Five protons in the 0g9/2 shell with a schematic force: bounds on the lowest I = 15/2 level

Five protons occupy one j = 9/2 orbit, a finite basis of 10 states. In MeV,
H = n₀ + 2 n₂ − n₄ + 3 n₆ − 2 n₈,
where n_J counts the pairs of angular momentum J = 0, 2, …, 8. Bound E, the lowest of the two levels with total spin I = 15/2.

Bounds are rounded outwards (lower ones down, upper ones up). Gaps and percentages come from the printed numbers.

⟨H⟩ depends only on the mean n_J ≥ 0, so minimizing it under any conditions that every state obeys bounds E from below. There are 5·4/2 = 10 pairs, so E ≥ 10·(−2) = −20. Written as a sum over pairs, I² fixes X = 6 n₂ + 20 n₄ + 42 n₆ + 72 n₈ at I(I + 1) + 5·3·j(j + 1) = 255/4 + 1485/4 = 435. These sum rules give −14.52, at n₄ = 285/52 and n₈ = 235/52.

The square of the rank-k multipole operator (k = 2, …, 9) can't be negative. Recoupled into pairs, it is G_k = 5 + 2 Σ R_k(J) n_J ≥ 0, with R_k(J) = −10{9/2 9/2 J; 9/2 9/2 k} (a 6j symbol). With v particles unpaired (the seniority), the quasi-spin Casimir gives n₀ = (5 − v)(7 − v)/20. The levels divide into 1 with v = 3 and 1 with v = 5, so n₀ ≤ 2/5.

Of these 9 inequalities the minimum violates one. Each step imposes the violated one that raises the bound most. Bounds come from the unrounded minima.
1. G₄ = 5 + (2574 n₀ + 39 n₂ − 1051 n₄ + 984 n₆ − 1116 n₈)/1287 is −3.39 there. Imposing G₄ ≥ 0 gives E ≥ −12.56, at n₀ ≈ 1.21, n₄ ≈ 3.80 and n₈ ≈ 4.99.
2. Imposing n₀ ≤ 2/5 gives E ≥ −7.60, at n₀ = 2/5, n₄ = 267/65, n₆ = 71/50 and n₈ ≈ 4.07.
Now all 9 hold. The linear program's multipliers give a certificate, in which no term after the first is negative in this sector. Using Σ n_J = 10,
H = −987/130 + (28/65) n₂ + (69/25) G₄ + (873/143) (2/5 − n₀) − (71/4290) (X − 435) ≥ −987/130.
Leaving out one group at a time, the linear program falls to −14.52 without the even-rank G_k and to −12.56 without seniority, and can spare the odd-rank G_k.

Trial states in this sector bound E from above. The best I = 15/2 vector in 7 determinants (6 ms), with n_J ≈ 0.40, 0.45, 3.18, 2.03, 3.94, gives E ≤ −3.66. (The state of seniority 3 does as well, to two decimals.) (A state of greatest G₂ does as well, to two decimals.) The best vector's excess of 3.94 MeV over −7.60 comes from the certificate's terms (multiplier times value in the unrounded state), led by (69/25)·1.35 for G₄ (95%) and (28/65)·0.455 for n₂ (5%).

For O of the form a†a†a† (T1) or a†a†a (T2), the three-body terms of O†O + OO† ≥ 0 cancel, which leaves 22 matrix conditions on the n_J, of size ≤ 5. Step 2 violates ten, above all T2 at rank 7/2. That one implies 153 n₀ + 282 n₂ − 44 n₄ + 41 n₆ − 25 n₈ ≥ 0, where step 2 has −163, and this cut alone gives −7.36. With all 22, a minimum (uncertified) has n_J ≈ 0.40, 0.43, 3.35, 1.79, 4.03.
conditions | E ≥ | gap | time
sum rules | −14.52 | 208% | <1 ms
linear program | −7.60 | 75% | <1 ms
+ T1 | −5.57 | 37% | 20 ms
+ T2 | −4.78 | 21% | 40 ms
Gaps to the upper bound are shares of the 5.22 MeV of binding below 1.56, the mean energy of all states. So −4.78 ≤ E ≤ −3.66 MeV, with the lower bound from the T2 row, whose own certificate isn't printed.

Nearby spins have these numbers of levels, two lower bounds and upper bound.
I | levels | linear program | + T1, T2 | E ≤
7/2 | 2 | −6.80 | −3.68 | 2.74
9/2 | 3 | −11.84 | −5.20 | −4.05
11/2 | 2 | −7.13 | −4.53 | 2.28
13/2 | 2 | −7.35 | −4.69 | −1.35
15/2 | 2 | −7.60 | −4.78 | −3.66
17/2 | 2 | −7.88 | −4.59 | −0.01
19/2 | 1 | −5.75 | −0.61 | 0.81
21/2 | 1 | −8.54 | −2.84 | −1.42
The ground state lies at or below −4.05. Run on all 12 possible spins, listed or not, the linear program leaves 3/2 ≤ I ≤ 25/2 for it, the least bound among the rest being −4.00 at I = 1/2. Adding T1 and T2 leaves 9/2 ≤ I ≤ 17/2, the least bound among the rest being −4.00 at I = 1/2, where only the linear program was run.